Temple's inequality by Wick ordering in two dimensions

(a) A particle in two dimensions has H = −∇² + V with V = x⁴ + x²y²/4 + y⁴/4 + x² (ħ²/2m = 1). E₀ is its lowest energy. Enclose E₀ from the mean and variance of H in a Gaussian.
(b) As in (a), with V = x⁴ + x²y²/4 + y⁴/4 + x² + y².
(c) As in (a), with V = x⁴ + x²y²/4 + y⁴/4 + x² + 4y².

Bounds are rounded outwards (lower ones down, upper ones up), and energy variances are rounded up. Gaps and percentages come from the rounded numbers as printed.

(a) The ground state is unchanged by every reversal of coordinates that keeps V; let E₁ be the next such level. With V₀ = 9x²/4 + y²,
  V − V₀ = (x² + y²/8 − 5/8)² + (15/64)(y² − 9/5)² − 23/20
V₀'s first such excited state is the one that grows as y² times its Gaussian, at 3/2 + 1 + 2 + 2 = 13/2, so E₁ ≥ 13/2 − 23/20 > 53/10 = ρ. If E₁ ≥ ρ, then (H − E₀)(H − ρ) ≥ 0, so a state of mean energy η < ρ and variance σ² gives Temple's bounds η − σ²/(ρ − η) ≤ E₀ ≤ η.

If a Gaussian φ² gives x the variance α, the Wick powers :x²: = x² − α, :x³: = x³ − 3αx and :x⁴: = x⁴ − 6αx² + 3α² are orthogonal, with ⟨(:xⁿ:)²⟩ = n!αⁿ. Mixed powers are their products. In them, the constant term of Hφ/φ is η and the rest gives σ².

Take φ = e^(−x² − y²/2), with variances (1/4, 1/2). Then
  Hφ/φ = x⁴ + x²y²/4 + y⁴/4 − 3x² − y² + 3
    = :x⁴: + (1/4):x²y²: + (1/4):y⁴: − (11/8):x²: − (3/16):y²: + 69/32
  σ² = (3/32) + (1/4)²(1/16) + (1/4)²(3/2) + (11/8)²(1/8) + (3/16)²(1/2) ≤ 0.446
with 53% of that from :x²:. So η = 69/32 and E₀ ≥ 69/32 − 0.446/(53/10 − 69/32) > 2.014.

Take φ = e^(−5x²/6 − y²/2), with variances (3/10, 1/2). Then
  Hφ/φ = x⁴ + x²y²/4 + y⁴/4 − 16x²/9 − y² + 8/3
    = :x⁴: + (1/4):x²y²: + (1/4):y⁴: + (53/360):x²: − (7/40):y²: + 1277/600
  σ² = (243/1250) + (1/4)²(9/100) + (1/4)²(3/2) + (53/360)²(9/50) + (7/40)²(1/2) ≤ 0.313
with 62% of that from :x⁴:. So η = 1277/600 and E₀ ≥ 1277/600 − 0.313/(53/10 − 1277/600) > 2.029.

So 2.029 ≤ E₀ ≤ 2.129, a gap of 4.8% of the zero-point energy. Numerically (uncertified) E₀ ≈ 2.1026. On the same scale the lower bounds 2.014 and 2.029 miss it by 4.2% and 3.5%, and the upper bounds 2.157 and 2.129 by 2.6% and 1.3%.

(b) With V₀ = 9x²/4 + 9y²/4,
  V − V₀ = (x² + y²/8 − 5/8)² + (15/64)(y² − 7/3)² − 5/3
V₀'s first such excited state is the one that grows as x² times its Gaussian, at 3/2 + 3/2 + 3 + 3 = 9, so E₁ ≥ 9 − 5/3 = 22/3 = ρ.

Take φ = e^(−x² − y²/2), with variances (1/4, 1/2). Then
  Hφ/φ = x⁴ + x²y²/4 + y⁴/4 − 3x² + 3
    = :x⁴: + (1/4):x²y²: + (1/4):y⁴: − (11/8):x²: + (13/16):y²: + 85/32
  σ² = (3/32) + (1/4)²(1/16) + (1/4)²(3/2) + (11/8)²(1/8) + (13/16)²(1/2) ≤ 0.758
with 44% of that from :y²:. So η = 85/32 and E₀ ≥ 85/32 − 0.758/(22/3 − 85/32) > 2.494.

Take φ = e^(−7x²/8 − 5y²/8), with variances (2/7, 2/5). Then
  Hφ/φ = x⁴ + x²y²/4 + y⁴/4 − 33x²/16 − 9y²/16 + 3
    = :x⁴: + (1/4):x²y²: + (1/4):y⁴: − (139/560):x²: + (61/560):y²: + 6319/2450
  σ² = (384/2401) + (1/4)²(64/1225) + (1/4)²(384/625) + (139/560)²(8/49) + (61/560)²(8/25) ≤ 0.216
with 74% of that from :x⁴:. So η = 6319/2450 and E₀ ≥ 6319/2450 − 0.216/(22/3 − 6319/2450) > 2.533.

So 2.533 ≤ E₀ ≤ 2.580, a gap of 1.8% of the zero-point energy. Numerically (uncertified) E₀ ≈ 2.5641. On the same scale the lower bounds 2.494 and 2.533 miss it by 2.7% and 1.2%, and the upper bounds 2.657 and 2.580 by 3.6% and 0.62%.

(c) With V₀ = 4x² + 4y²,
  V − V₀ = (x² + y²/8 − 3/2)² + (15/64)(y² + 4/5)² − 12/5
V₀'s first such excited state is the one that grows as x² times its Gaussian, at 2 + 2 + 4 + 4 = 12, so E₁ ≥ 12 − 12/5 = 48/5 = ρ.

Take φ = e^(−x² − y²), with variances (1/4, 1/4). Then
  Hφ/φ = x⁴ + x²y²/4 + y⁴/4 − 3x² + 4
    = :x⁴: + (1/4):x²y²: + (1/4):y⁴: − (23/16):x²: + (7/16):y²: + 7/2
  σ² = (3/32) + (1/4)²(1/64) + (1/4)²(3/32) + (23/16)²(1/8) + (7/16)²(1/8) ≤ 0.383
with 67% of that from :x²:. So η = 7/2 and E₀ ≥ 7/2 − 0.383/(48/5 − 7/2) = 20967/6100 > 3.437.

Take φ = e^(−7x²/8 − y²), with variances (2/7, 1/4). Then
  Hφ/φ = x⁴ + x²y²/4 + y⁴/4 − 33x²/16 + 15/4
    = :x⁴: + (1/4):x²y²: + (1/4):y⁴: − (2/7):x²: + (25/56):y²: + 10883/3136
  σ² = (384/2401) + (1/4)²(1/49) + (1/4)²(3/32) + (2/7)²(8/49) + (25/56)²(1/8) ≤ 0.206
with 78% of that from :x⁴:. So η = 10883/3136 and E₀ ≥ 10883/3136 − 0.206/(48/5 − 10883/3136) > 3.436.

So 3.437 ≤ E₀ ≤ 3.471, a gap of 0.98% of the zero-point energy. Numerically (uncertified) E₀ ≈ 3.4550. On the same scale the lower bounds 3.437 and 3.436 miss it by 0.52% and 0.55%, and the upper bounds 3.500 and 3.471 by 1.3% and 0.46%.